Replacing the long-range repulsion in an acyclic C₁₂H₁₄ non-Kekulé diradical by a short-range lower bound

The molecule is C₁₂H₁₄, with the SMILES [CH2]C(=C)C=CC(C=C)=C([CH2])C=C. Its 12 carbons, numbered in that order, have one π orbital each, and the 11 bonds are 1–2–3, 4–5–6–7–8, 9–10, 11–12, 2–4, 6–9 and 9–11. The Hamiltonian is H = −t Σ hᵢⱼ + U Σ nᵢ↑nᵢ↓ + Σ Vᵢⱼ(nᵢ − 1)(nⱼ − 1), where hᵢⱼ = Σσ (c†ᵢσ cⱼσ + h.c.) hops along a bond. Here t = 2.4 eV and U = 11.26 eV. The geometry is idealized as flat, with bonds of 1.4 Å and 120° angles; 1–2–4–5, 2–4–5–6, 4–5–6–9, 5–6–7–8, 5–6–9–10 and 6–9–11–12 are trans. The last sum has each pair of atoms once. At r Å apart, Vᵢⱼ is Ohno's form U/√(1 + (Ur/14.4)²) rounded to 0.01 eV, which at the shortest distances gives 7.59 eV at 1.40 Å, 5.25 eV at 2.425 Å and 4.68 eV at 2.80 Å.

E₀ is the lowest energy of this finite Pariser–Parr–Pople model with 12 π electrons. How much of the repulsion can a short-range model keep, while staying below it as an operator?

Bounds are rounded outwards (lower ones down, upper ones up), and the uniform repulsion W is rounded down. Errors come from the printed numbers.

Up to one-body terms the repulsion is ½Σᵢⱼ Vᵢⱼnᵢnⱼ, with Vᵢᵢ = U. Some of its rows are:
atom 1: 11.26, 7.59, 5.25, 5.25, 3.67, 2.87, 2.77, 2.20, 2.31, 1.95, 2.20, 1.82
atom 2: 7.59, 11.26, 7.59, 7.59, 5.25, 3.67, 3.28, 2.51, 2.87, 2.31, 2.77, 2.20
atom 3: 5.25, 7.59, 11.26, 5.25, 4.68, 3.28, 2.77, 2.20, 2.77, 2.20, 2.87, 2.31
atom 4: 5.25, 7.59, 5.25, 11.26, 7.59, 5.25, 4.68, 3.28, 3.67, 2.87, 3.28, 2.51
atom 5: 3.67, 5.25, 4.68, 7.59, 11.26, 7.59, 5.25, 3.67, 5.25, 3.67, 4.68, 3.28
atom 6: 2.87, 3.67, 3.28, 5.25, 7.59, 11.26, 7.59, 5.25, 7.59, 5.25, 5.25, 3.67

Put xᵢ = nᵢ − 1, so that Σxᵢ = 0; all eigenvalues below are on such neutral vectors. If V − W is positive semidefinite on them, dropping ½x·(V − W)x can only lower the energy. This is Onsager's argument, and it leaves the repulsion W and a one-body potential. The simpler model's ground state, tried in the full H, also gives an upper bound. A uniform on-site W can be as large as V's least eigenvalue, 1.755 eV, whose charge pattern is (0.03, −0.16, 0.07, 0.23, −0.36, 0.57, −0.30, 0.09, −0.50, 0.16, 0.28, −0.11). With W = 1.75 eV, the dropped term's mean in H's numerical ground state is spread over V's eigenvectors as follows.

eigenvalue v | ⟨x²⟩ along it | ½(v − 1.75)⟨x²⟩
1.755 | 0.6635 | 0.002
2.146 | 0.6067 | 0.120
2.579 | 0.6151 | 0.255
3.438 | 0.5203 | 0.439
3.763 | 0.5276 | 0.531
5.286 | 0.3282 | 0.580
5.975 | 0.2399 | 0.507
6.903 | 0.1490 | 0.384
9.541 | 0.1757 | 0.684
13.433 | 0.0556 | 0.325
21.481 | 0.0389 | 0.384

A small semidefinite program then chooses, for each of three ranges, a W that is positive semidefinite on neutral vectors and makes that mean nearly least, and V − W ⪰ 0 is checked exactly after rounding. The longest-ranged W is not shown. The table has each entry where some W isn't 0.

atom or pair | V | W on-site | W up to one bond
1 | 11.26 | 6.00 | 4.86
2 | 11.26 | 0.53 | 4.45
3 | 11.26 | 5.06 | 5.99
4 | 11.26 | 2.64 | 4.41
5 | 11.26 | 1.50 | 3.76
6 | 11.26 | 1.44 | 3.44
7 | 11.26 | 1.90 | 5.23
8 | 11.26 | 3.81 | 5.79
9 | 11.26 | 1.01 | 4.07
10 | 11.26 | 3.74 | 4.91
11 | 11.26 | 1.81 | 4.47
12 | 11.26 | 3.71 | 6.00
1–2 | 7.59 | 0 | 1.49
2–3 | 7.59 | 0 | 1.69
2–4 | 7.59 | 0 | 1.46
4–5 | 7.59 | 0 | 1.23
5–6 | 7.59 | 0 | 0.94
6–7 | 7.59 | 0 | 1.20
6–9 | 7.59 | 0 | 1.05
7–8 | 7.59 | 0 | 2.49
9–10 | 7.59 | 0 | 1.63
9–11 | 7.59 | 0 | 1.14
11–12 | 7.59 | 0 | 1.92

Each interacting model's energy is certified by Barta's inequality in Lieb's cone of spin-reflection-positive states, in about 14 s. The best determinant found, with Sᶻ = 1, gives −21.864 eV, which is 1.422 eV above the last row's upper bound. Errors are measured from that bound, as shares of this correlation energy.

W | largest eigenvalue of V − W | dropped term's mean in H's state | Σ⟨nᵢ↑nᵢ↓⟩ in the simpler model | E₀ ≥ | E₀ ≤ | lower bound's error
none (Hartree) | 21.48 | 7.641 | degenerate | −32.900 | – | 676%
uniform on-site | 19.73 | 4.211 | 2.44 | −28.321 | −22.220 | 354%
on-site | 18.67 | 2.829 | 2.22 | −26.620 | −22.625 | 234%
up to one bond | 14.09 | 1.371 | 2.11 | −24.803 | −23.106 | 107%
up to two bonds | 9.28 | 0.849 | 2.05 | −24.210 | −23.194 | 65%
all of V | 0.00 | 0.000 | 1.96 | −23.287 | −23.286 | –

Cutting V off in the fluctuations x, while keeping the one-body potential, isn't safe. Taking U alone or U and the bonds' Vᵢⱼ as W leaves least eigenvalues of −9.51 and −10.63 eV in V − W, and gives energies of about −13.383 and −25.532 eV, the first of which is above E₀.